Slowest relaxation of a stirred mixture of 4 species

N particles react by
2A ⇌ A + B, k = 1 forward, 2 back
2A ⇌ 2B, k = 1 forward, 4 back
A + B ⇌ 2B, k = 1 forward, 2 back
A + C ⇌ B + C, k = 1 forward, 2 back
A + D ⇌ B + D, k = 1 forward, 2 back
A + D ⇌ 2C, k = 1 forward, 6 back
B + D ⇌ 2C, k = 1 forward, 3 back
at rates k·nn′/N, or k·n(n − 1)/N for like reactants. Bound the master equation's least nonzero decay rate Δ, over all compositions, as N → ∞.

Write dp/dt = −Hp/N. Detailed balance holds at A:B:C:D = 2:1:1:3, so H is similar to a sum of positive terms hᵢⱼ, one for each pair of particles. It conserves n(C) + 2n(D). Two particles: H = [[4,−2,−8], [−2,3,−4], [−2,−1,12]] on AA,AB,BB; H = [[1,−2], [−1,2]] on AC,BC; H = [[2,−2,−12], [−1,3,−6], [−1,−1,18]] on AD,BD,CC; and H = 0 on any other pair. So a pair term has norm 19.

Upper bounds. The fractions obey a′ = −3a² + ab − ac − 2ad + 10b² + 2bc + 2bd + 6c², b′ = 3a² − ab + ac + ad − 10b² − 2bc − 3bd + 3c², c′ = 2ad + 2bd − 18c², d′ = −ad − bd + 9c². Near an equilibrium, linear observables are eigenfunctions up to an error of order 1/√N, so each nonzero eigenvalue x of the linearized dynamics is at least Δ. Among the species present, its matrix is minus the Jacobian. For absent species it is instead minus the rate matrix of one such particle in that background, which counts as lost when a reaction leaves two of them. A search for equilibria with low x gave these examples. By composition A:B:C:D,
0:0:0:1 has [[2,−2,0,0], [−1,3,0,0], [0,0,0,0], [0,0,0,0]], x²(x − 1)(x − 4) = 0, so Δ ≤ 1.
2:1:0:0 has [[11,−22,0,0], [−11,22,0,0], [0,0,0,0], [0,0,0,3]]/3, x²(x − 1)(x − 11) = 0, so Δ ≤ 1.
24:12:2:1 has [[136,−270,−24,24], [−135,271,−12,12], [−2,−2,72,−72], [1,1,−36,36]]/39, x²(39x − 109)(39x − 406) = 0, so Δ ≤ 109/39.
2:1:1:3 has [[18,−30,−12,2], [−15,33,−6,1], [−6,−6,36,−6], [3,3,−18,3]]/7, x²(x − 6)(7x − 48) = 0, so Δ ≤ 6.
2:1:2:12 has [[37,−50,−24,2], [−25,62,−12,1], [−24,−24,72,−6], [12,12,−36,3]]/17, x²(17x − 87)² = 0, so Δ ≤ 87/17.

Lower bounds. H² sums products of pair terms that coincide (≥ 0), share one particle (T) or are disjoint (R ≥ 0). If T + tR ≥ κH for n particles and some fixed t, averaging over the n-subsets of N particles gives T + tR(n − 3)/(N − 3) ≥ κH(N − 2)/(n − 2). For large N the left side is at most H², so Δ ≥ κ/(n − 2). For n = 3, κ is the least generalized eigenvalue away from the zero mode. On the classes of connected states on which H acts:
AAA,AAB,ABB,BBB: H = [[12,−4,−8,0], [−6,10,−8,−24], [−6,−4,18,−12], [0,−2,−2,36]], T = [[108,−44,−88,192], [−66,134,−72,−648], [−66,−36,230,−420], [24,−54,−70,876]], 5κ³ − 226κ² + 3017κ − 12336 = 0, κ = 8.317
AAC,ABC,BBC: H = [[6,−4,−8], [−4,6,−8], [−2,−2,16]], T = [[26,−20,−24], [−20,42,−88], [−6,−22,112]], 5κ² − 62κ + 173 = 0, κ = (31 − 4√6)/5
AAD,ABD,ACC,BBD,BCC: H = [[8,−4,−12,−8,0], [−4,8,−6,−8,−12], [−2,−1,20,0,−4], [−2,−2,0,18,−6], [0,−1,−2,−2,22]], T = [[48,−32,−84,−56,144], [−32,62,18,−112,−60], [−14,3,90,32,−144], [−14,−28,48,170,−102], [12,−5,−72,−34,162]], (κ − 1)(19κ³ − 481κ² + 3815κ − 9161) = 0, κ = 1
ACD,BCD,CCC: H = [[3,−4,−36], [−2,5,−18], [−1,−1,54]], T = [[32,8,−1296], [4,28,−648], [−36,−36,1944]], (7κ − 24)(κ − 36) = 0, κ = 24/7
ADD,BDD,CCD: H = [[4,−4,−12], [−2,6,−6], [−2,−2,18]], T = [[12,−20,−12], [−10,22,−6], [−2,−2,18]], (κ − 1)(κ − 4) = 0, κ = 1
So Δ ≥ 1.

Lower bounds on Δ as n grows. Knabe's version uses only the n-particle gap ε and the pair term's norm, and the other columns are κ/(n − 2):
n | largest matrix | gap ε of H ≥ | Knabe (ε − 19)/(n − 2) | t = 0 | t = 1 | t = 100 | seconds
3 | 5 | 7 | none | 1 | 1 | 1 | 0.05
4 | 7 | 11 | none | 1 | 1 | 1 | 0.08
5 | 9 | 15 | none | 1 | 1 | 1 | 0.09
7 | 15 | 23 | 4/5 | 1 | 1 | 1 | 0.1
10 | 26 | 27 | 1 | 1 | 1 | 1 | 0.2
15 | 51 | 32 | 1 | 1 | 1 | 1 | 0.9
25 | 126 | 42 | 1 | 1 | 1 | 1 | 14

So Δ = 1 exactly. A worst state (uncertified) at n = 25, t = 100 has mean composition 63:32:3:2%, against 67:33:0:0% for the nearest tied best equilibrium above.